The cost of spin 15 in Tm²³⁺

In atomic units and in the continuum, 46 electrons around a fixed charge 69 have H = Σ (pᵢ²/2 − 69/rᵢ) + Σ 1/rᵢⱼ, with 1035 pairs. E is the lowest energy, and E′ the lowest with 38 spins up and 8 down (total spin at least 15). Bound Δ = E′ − E.

Final and intermediate bounds are rounded outwards (lower ones down, upper ones up), with their coefficients rounded in the safe direction. Percentages come from the printed numbers.

1. Bare shells. Each spin has n² places at −4761/(2n²). Freely filled, the shells hold 2, 8, 18, 18. At spin 15 they hold 1, 4, 9, 16, 8 up and 1, 4, 3 down. Without repulsion,
E ≥ −(4761/2)·(2 + 8/4 + 18/9 + 18/16) = −271377/16 ≥ −16962,
E′ ≥ −(4761/2)·(2 + 8/4 + 12/9 + 16/16 + 8/25) ≥ −15839.

2. Screened shells. Let v = δ/(e^(δr) − 1). Lowering the centrifugal 1/r² to v² + δv makes −69v solvable (Eckart), with levels −(69/n − nδ/2)²/2 for all ℓ < n. Once n²δ ≥ 138 a level counts as 0, which is higher. The two fillings give at least
S = −(69 − δ/2)² − 4(69/2 − δ)² − 9(23 − 3δ/2)² − 9(69/4 − 2δ)² = −271377/16 + 1587δ − 121δ²/2;
S′ = −(69 − δ/2)² − 4(69/2 − δ)² − 6(23 − 3δ/2)² − 8(69/4 − 2δ)² = −30153/2 + 1311δ − 199δ²/4, if δ ≥ 5.52, which unbinds n = 5 and leaves 8 of the 46 at zero energy.
A cloud with potential Q(1/r − v) turns p²/2 − 69/r into Q/69 of the screened operator plus 1 − Q/69 of the bare one, and each is filled separately.

3. Onsager's inequality. The kernel (1 − e^(−μr))/r < 1/r is positive definite, and completing its square about a potential u(r)/r with u(0) = 0 gives Σ 1/rᵢⱼ ≥ Σ u(rᵢ)/rᵢ − ½∫(u′² + u″²/μ²)dr − 23μ. For u = Q(1 − rv) the integral term is Q²(δ + δ³/(5μ²))(15 − π²)/36, and (15 − π²)/36 < 1/7. Here and below, the rows show each energy's best Q from a scan of integers, and one other.
Q = 46, μ = 1.7δ: E ≥ (2/3)S − (1/3)·16962 − (2116/7 + 2116/(35·1.7²) + 46·1.7/2)δ ≥ −16962 + 695.6δ − 40.34δ², at least −13964 for δ = 8.6.
Q = 52, μ = 1.9δ: E ≥ (52/69)S − (17/69)·16962 − (2704/7 + 2704/(35·1.9²) + 46·1.9/2)δ ≥ −16962 + 744.6δ − 45.60δ², at least −13923 for δ = 8.2.
Q = 46, μ = 1.7δ: E′ ≥ (2/3)S′ − (1/3)·15839 − (2116/7 + 2116/(35·1.7²) + 46·1.7/2)δ ≥ −15331 + 511.6δ − 33.17δ², at least −13359 for δ = 7.7.
Q = 50, μ = 1.8δ: E′ ≥ (50/69)S′ − (19/69)·15839 − (2500/7 + 2500/(35·1.8²) + 46·1.8/2)δ ≥ −15287 + 529.4δ − 36.06δ², at least −13345 for δ = 7.3.

4. Trial states. For this bound, take the fillings 1s² 2p⁶ 2s² 3d¹⁰ 3s² 3p⁶ 4f¹⁴ 4s² 4p² and 1s² 2p⁶ 2s² 3d⁸ 3s¹ 3p³ 4f⁷ 4s¹ 4p³ 4d⁵ 5g⁸, which needn't be the atom's own. Average over determinants and drop exchange. By Newton's theorem each pair repels by at most ⟨1/r⟩ of its later member, so each subshell sees a point charge Z* and can be hydrogenic. Within a nodeless one there is a further factor 1 − C(4n, 2n)/16ⁿ, at most 5/8 for 1s, 0.73 for 2p, 0.78 for 3d, 0.81 for 4f and 0.83 for 5g. Some combination of hydrogenic 3d and 4d is orthogonal to the 3d already chosen, and serves as 4d with energy at most −Z*²/32; likewise for 2s, 3s, 3p, 4s and 4p.
1s²: Z* = 69 − 5/16 = 68.6875, energy −2·68.6875²/2 ≤ −4717
2p⁶: Z* = 69 − 2 − 2.5·0.73 = 65.175, energy −6·65.175²/8 ≤ −3185
2s²: Z* = 69 − 8 − 0.5 = 60.5, energy −2·60.5²/8 ≤ −915
3d¹⁰: Z* = 69 − 10 − 4.5·0.78 = 55.49, energy −10·55.49²/18 ≤ −1710
3s²: Z* = 69 − 20 − 0.5 = 48.5, energy −2·48.5²/18 ≤ −261
3p⁶: Z* = 69 − 22 − 2.5 = 44.5, energy −6·44.5²/18 ≤ −660
4f¹⁴: Z* = 69 − 28 − 6.5·0.81 = 35.735, energy −14·35.735²/32 ≤ −558
4s²: Z* = 69 − 42 − 0.5 = 26.5, energy −2·26.5²/32 ≤ −43
4p²: Z* = 69 − 44 − 0.5 = 24.5, energy −2·24.5²/32 ≤ −37
The sum gives E ≤ −12086.
1s²: Z* = 69 − 5/16 = 68.6875, energy −2·68.6875²/2 ≤ −4717
2p⁶: Z* = 69 − 2 − 2.5·0.73 = 65.175, energy −6·65.175²/8 ≤ −3185
2s²: Z* = 69 − 8 − 0.5 = 60.5, energy −2·60.5²/8 ≤ −915
3d⁸ (5↑, 3↓): Z* = 69 − 10 − 3.5·0.78 = 56.27, energy −8·56.27²/18 ≤ −1407
3s¹ (1↑, 0↓): Z* = 69 − 18 = 51, energy −51²/18 ≤ −144
3p³ (3↑, 0↓): Z* = 69 − 19 − 1 = 49, energy −3·49²/18 ≤ −400
4f⁷ (7↑, 0↓): Z* = 69 − 22 − 3·0.81 = 44.57, energy −7·44.57²/32 ≤ −434
4s¹ (1↑, 0↓): Z* = 69 − 29 = 40, energy −40²/32 = −50
4p³ (3↑, 0↓): Z* = 69 − 30 − 1 = 38, energy −3·38²/32 ≤ −135
4d⁵ (5↑, 0↓): Z* = 69 − 33 − 2 = 34, energy −5·34²/32 ≤ −180
5g⁸ (8↑, 0↓): Z* = 69 − 38 − 3.5·0.83 = 28.095, energy −8·28.095²/50 ≤ −126
The sum gives E′ ≤ −11693.

Result: Δ ≥ 12086 − 13345 = −1259 and Δ ≤ 13923 − 11693 = 2230. The first says less than the trivial Δ ≥ 0, so these bounds don't exclude spin 15 from the ground state. The interval from 0 to 2230 is 199% as wide as the bare value of Δ, which step 1 puts at 16962 − 15839 = 1123. A numerical mean field gives −12728 and −12219, so Δ ≈ 509 (uncertified).

Second case. The cost of spin 12 in Ho²¹⁺. 46 electrons around a fixed charge 67 have H = Σ (pᵢ²/2 − 67/rᵢ) + Σ 1/rᵢⱼ, with 1035 pairs. E is the lowest energy, and E′ the lowest with 35 spins up and 11 down (total spin at least 12).

1. Bare shells. Each spin has n² places at −4489/(2n²). Freely filled, the shells hold 2, 8, 18, 18. At spin 12 they hold 1, 4, 9, 16, 5 up and 1, 4, 6 down. Without repulsion,
E ≥ −(4489/2)·(2 + 8/4 + 18/9 + 18/16) = −255873/16 ≥ −15993,
E′ ≥ −(4489/2)·(2 + 8/4 + 15/9 + 16/16 + 5/25) = −462367/30 ≥ −15413.

2. Screened shells. The two fillings give at least
S = −(67 − δ/2)² − 4(67/2 − δ)² − 9(67/3 − 3δ/2)² − 9(67/4 − 2δ)² = −255873/16 + 1541δ − 121δ²/2;
S′ = −(67 − δ/2)² − 4(67/2 − δ)² − (15/2)(67/3 − 3δ/2)² − 8(67/4 − 2δ)² = −44890/3 + 2747δ/2 − 425δ²/8, if δ ≥ 5.36, which unbinds n = 5 and leaves 5 of the 46 at zero energy.

3. Onsager's inequality. The kernel (1 − e^(−μr))/r < 1/r is positive definite, and completing its square about a potential u(r)/r with u(0) = 0 gives Σ 1/rᵢⱼ ≥ Σ u(rᵢ)/rᵢ − ½∫(u′² + u″²/μ²)dr − 23μ.
Q = 46, μ = 1.7δ: E ≥ (46/67)S − (21/67)·15993 − (2116/7 + 2116/(35·1.7²) + 46·1.7/2)δ ≥ −15993 + 695.6δ − 41.54δ², at least −13082 for δ = 8.4.
Q = 52, μ = 1.9δ: E ≥ (52/67)S − (15/67)·15993 − (2704/7 + 2704/(35·1.9²) + 46·1.9/2)δ ≥ −15993 + 744.6δ − 46.96δ², at least −13042 for δ = 7.9.
Q = 46, μ = 1.7δ: E′ ≥ (46/67)S′ − (21/67)·15413 − (2116/7 + 2116/(35·1.7²) + 46·1.7/2)δ ≥ −15105 + 580.6δ − 36.48δ², at least −12795 for δ = 8.
Q = 51, μ = 1.9δ: E′ ≥ (51/67)S′ − (16/67)·15413 − (2601/7 + 2601/(35·1.9²) + 46·1.9/2)δ ≥ −15071 + 609.6δ − 40.44δ², at least −12774 for δ = 7.5.

4. Trial states.
1s²: Z* = 67 − 5/16 = 66.6875, energy −2·66.6875²/2 ≤ −4447
2p⁶: Z* = 67 − 2 − 2.5·0.73 = 63.175, energy −6·63.175²/8 ≤ −2993
2s²: Z* = 67 − 8 − 0.5 = 58.5, energy −2·58.5²/8 ≤ −855
3d¹⁰: Z* = 67 − 10 − 4.5·0.78 = 53.49, energy −10·53.49²/18 ≤ −1589
3s²: Z* = 67 − 20 − 0.5 = 46.5, energy −2·46.5²/18 ≤ −240
3p⁶: Z* = 67 − 22 − 2.5 = 42.5, energy −6·42.5²/18 ≤ −602
4f¹⁴: Z* = 67 − 28 − 6.5·0.81 = 33.735, energy −14·33.735²/32 ≤ −497
4s²: Z* = 67 − 42 − 0.5 = 24.5, energy −2·24.5²/32 ≤ −37
4p²: Z* = 67 − 44 − 0.5 = 22.5, energy −2·22.5²/32 ≤ −31
The sum gives E ≤ −11291.
1s²: Z* = 67 − 5/16 = 66.6875, energy −2·66.6875²/2 ≤ −4447
2p⁶: Z* = 67 − 2 − 2.5·0.73 = 63.175, energy −6·63.175²/8 ≤ −2993
2s²: Z* = 67 − 8 − 0.5 = 58.5, energy −2·58.5²/8 ≤ −855
3d¹⁰: Z* = 67 − 10 − 4.5·0.78 = 53.49, energy −10·53.49²/18 ≤ −1589
3s²: Z* = 67 − 20 − 0.5 = 46.5, energy −2·46.5²/18 ≤ −240
3p³ (3↑, 0↓): Z* = 67 − 22 − 1 = 44, energy −3·44²/18 ≤ −322
4f⁷ (7↑, 0↓): Z* = 67 − 25 − 3·0.81 = 39.57, energy −7·39.57²/32 ≤ −342
4s¹ (1↑, 0↓): Z* = 67 − 32 = 35, energy −35²/32 ≤ −38
4p³ (3↑, 0↓): Z* = 67 − 33 − 1 = 33, energy −3·33²/32 ≤ −102
4d⁵ (5↑, 0↓): Z* = 67 − 36 − 2 = 29, energy −5·29²/32 ≤ −131
5g⁵ (5↑, 0↓): Z* = 67 − 41 − 2·0.83 = 24.34, energy −5·24.34²/50 ≤ −59
The sum gives E′ ≤ −11118.

Result: Δ ≥ 11291 − 12774 = −1483 and Δ ≤ 13042 − 11118 = 1924. The first says less than the trivial Δ ≥ 0, so these bounds don't exclude spin 12 from the ground state. The interval from 0 to 1924 is 332% as wide as the bare value of Δ, which step 1 puts at 15993 − 15413 = 580. A numerical mean field gives −11901 and −11644, so Δ ≈ 257 (uncertified).